Counting the bound states of the well r e^(−r)

In the continuum in three dimensions, H = −∇² + V(r) (ħ = 1, mass ½), with V(r) = −80r e^(−r). For E = 0, −7 and −16, limit the number N(ℓ) of levels below E with angular momentum ℓ, and the total Σ(2ℓ + 1)N(ℓ).

Limits and their constants are rounded outwards to the digits shown (lower ones down, upper ones up), before being turned into whole counts. The tables' limits and the percentages come from the printed numbers.

In t = ln r, N(ℓ) counts the levels of −d²/dt² − q below −λ², where λ = ℓ + ½ and q = r²(E − V). At E = 0, q = 80r³e^(−r), which peaks at r ≈ 3.0. As q ≤ 107.55 ≤ 10.5², only ℓ ≤ 9 can count (Hardy). Each nodal interval needs its own share of ∫q₊^p dt, where q₊ = max(q, 0) (Bargmann for p = 1, otherwise Glaser–Martin–Grosse–Thirring):
∫q₊ dt = 160, times 1/2, gives N ≤ 80.00/λ
∫q₊² dt = 12000, times 3/16, gives N ≤ 2250/λ³
∫q₊⁴ dt = 97453125, times 945/8192, gives N ≤ 11250000/λ⁷
Solvable wells in t, with y ∝ r^b, give both limits. Pöschl and Teller's c + Ay/(1 + y)² has ⌈(√(A + b²/4) − 2√(λ² − c))/b − ½⌉ levels. A negative count means none. Interval arithmetic proves:
(a) Aimed at ℓ = 6, y = (r/2.8)^(3/2) allows q ≥ −111.43 + 840y/(1 + y)², so N ≥ ⌈18.8283 − 4√(λ² + 111.43)/3⌉.
(b) Aimed at ℓ = 0, y = (r/2.5)^(5/2) allows q ≥ −8.22 + 400y/(1 + y)², so N ≥ ⌈7.515 − 4√(λ² + 8.22)/5⌉.
(c) Aimed at ℓ = 6, y = (r/2.9)³ allows q ≤ 21.88 + 360y/(1 + y)², so N ≤ ⌈5.845 − 2√(λ² − 21.88)/3⌉ for λ² > 21.88.
(d) Aimed at ℓ = 0, y = (r/2.8)^(5/2) allows q ≤ 480y/(1 + y)², so N ≤ ⌈8.278 − 4λ/5⌉.
The table has the three integral limits that depend on λ, which are to be rounded down, and the lettered ones, which are to be rounded up. Then come the range that all the limits prove, and the true N from a validated node count.
ℓ | p=1 | p=2 | p=4 | (a) | (b) | (c) | (d) | proved | N
0 | 160 | 18000 | 1440000000 | 4.73 | 5.18 | none | 7.88 | 6–8 | 7
1 | 53.4 | 667 | 659000 | 4.61 | 4.92 | none | 7.08 | 5–8 | 6
2 | 32.0 | 144 | 18500 | 4.36 | 4.47 | none | 6.28 | 5–7 | 6
3 | 22.9 | 52.5 | 1750 | 4.00009 | 3.89 | none | 5.48 | 5–6 | 5
4 | 17.8 | 24.7 | 302 | 3.52 | 3.24 | none | 4.68 | 4–5 | 4
5 | 14.6 | 13.6 | 73.9 | 2.95 | 2.55 | 3.92 | 3.88 | 3–4 | 4
6 | 12.4 | 8.20 | 22.95 | 2.29 | 1.83 | 2.84 | 3.08 | 3 | 3
7 | 10.7 | 5.34 | 8.43 | 1.56 | 1.09 | 1.94 | 2.28 | 2 | 2
8 | 9.42 | 3.67 | 3.51 | 0.75 | 0.33 | 1.12 | 1.48 | 1–2 | 2
9 | 8.43 | 2.63 | 1.62 | −0.11 | −0.43 | 0.34 | 0.68 | 0–1 | 1
The total, 292, is bracketed by 6 + 15 + 25 + 35 + 36 + 33 + 39 + 30 + 17 = 236 and 8 + 24 + 35 + 42 + 45 + 44 + 39 + 30 + 34 + 19 = 320. For ℓ ≤ 9, Bargmann alone allows 1551, and all the integrals 1178. Numerically, as λ rises from ½, N drops at λ ≈ 1.366, 2.997, 4.486, 5.886, 7.223, 8.514 and 9.768. These have Σλ ≈ 40.240 and Σλ³ ≈ 2249.7, which are 50% and 99.99% of their Lieb–Thirring limits, 80.00 and 2250.

At E = −7, q = 80r³e^(−r) − 7r², which peaks at r ≈ 2.3 and vanishes at 0.0964 and 3.76. As q ≤ 60.61 ≤ 8.5², only ℓ ≤ 7 can count. The integrals are about 66.462, 2857.7 and 7455200, so N ≤ 33.24/λ, 535.9/λ³ and 860100/λ⁷.
Morse's c + A(2y − y²) has ⌈(√A − √(λ² − c))/|b| − ½⌉ levels.
(a) Aimed at ℓ = 5, y = (r/2.3)^(5/4) allows q ≥ −33.19 + 92(2y − y²), so N ≥ ⌈7.173 − 4√(λ² + 33.19)/5⌉.
(b) Aimed at ℓ = 0, y = (r/2.4)^(3/2) allows q ≥ −6.43 + 57(2y − y²), so N ≥ ⌈4.533 − 2√(λ² + 6.43)/3⌉.
(c) Aimed at ℓ = 5, y = (r/2.1)⁴ allows q ≤ 13.28 + 212y/(1 + y)², so N ≤ ⌈3.175 − √(λ² − 13.28)/2⌉ for λ² > 13.28.
(d) Aimed at ℓ = 0, y = (r/1.9)³ allows q ≤ 288y/(1 + y)², so N ≤ ⌈5.179 − 2λ/3⌉.
ℓ | p=1 | p=2 | p=4 | (a) | (b) | (c) | (d) | proved | N
0 | 66.5 | 4290 | 111000000 | 2.54 | 2.80 | none | 4.85 | 3–5 | 4
1 | 22.2 | 159 | 50400 | 2.41 | 2.56 | none | 4.18 | 3–5 | 3
2 | 13.3 | 34.3 | 1410 | 2.14 | 2.15 | none | 3.52 | 3–4 | 3
3 | 9.50 | 12.5 | 134 | 1.78 | 1.65 | none | 2.85 | 2–3 | 2
4 | 7.39 | 5.89 | 23.1 | 1.32 | 1.08 | 1.86 | 2.18 | 2 | 2
5 | 6.05 | 3.23 | 5.65 | 0.80 | 0.49 | 1.12 | 1.52 | 1–2 | 1
6 | 5.12 | 1.96 | 1.76 | 0.22 | −0.12 | 0.49 | 0.85 | 1 | 1
7 | 4.44 | 1.28 | 0.65 | −0.40 | −0.75 | −0.10 | 0.18 | 0 | 0
The total, 84, is bracketed by 3 + 9 + 15 + 14 + 18 + 11 + 13 = 83 and 5 + 15 + 20 + 21 + 18 + 22 + 13 = 114.

At E = −16, q = 80r³e^(−r) − 16r², which peaks at r ≈ 1.7 and vanishes at 0.259 and 2.54. As q ≤ 25.57 ≤ 5.5², only ℓ ≤ 4 can count. The integrals are about 23.167, 422.47 and 195860, so N ≤ 11.59/λ, 79.22/λ³ and 22600/λ⁷.
(a) Aimed at ℓ = 3, y = (r/1.7)^(3/2) allows q ≥ −13.96 + 39(2y − y²), so N ≥ ⌈3.663 − 2√(λ² + 13.96)/3⌉.
(b) Aimed at ℓ = 0, y = (r/1.8)² allows q ≥ −1.51 + 24(2y − y²), so N ≥ ⌈1.949 − √(λ² + 1.51)/2⌉.
(c) Aimed at ℓ = 3, y = (r/1.6)⁴ allows q ≤ 2.97 + 96y/(1 + y)², so N ≤ ⌈2.000 − √(λ² − 2.97)/2⌉ for λ² > 2.97.
(d) Aimed at ℓ = 0, y = (r/1.4)⁴ allows q ≤ 148y/(1 + y)², so N ≤ ⌈2.583 − λ/2⌉.
ℓ | p=1 | p=2 | p=4 | (a) | (b) | (c) | (d) | proved | N
0 | 23.2 | 634 | 2900000 | 1.14 | 1.28 | none | 2.34 | 2–3 | 2
1 | 7.73 | 23.5 | 1330 | 0.97 | 0.97 | none | 1.84 | 1–2 | 2
2 | 4.64 | 5.08 | 37.1 | 0.66 | 0.55 | 1.10 | 1.34 | 1–2 | 1
3 | 3.32 | 1.85 | 3.52 | 0.24 | 0.09 | 0.48 | 0.84 | 1 | 1
4 | 2.58 | 0.87 | 0.61 | −0.24 | −0.39 | −0.07 | 0.34 | 0 | 0
The total, 20, is bracketed by 2 + 3 + 5 + 7 = 17 and 3 + 6 + 10 + 7 = 26.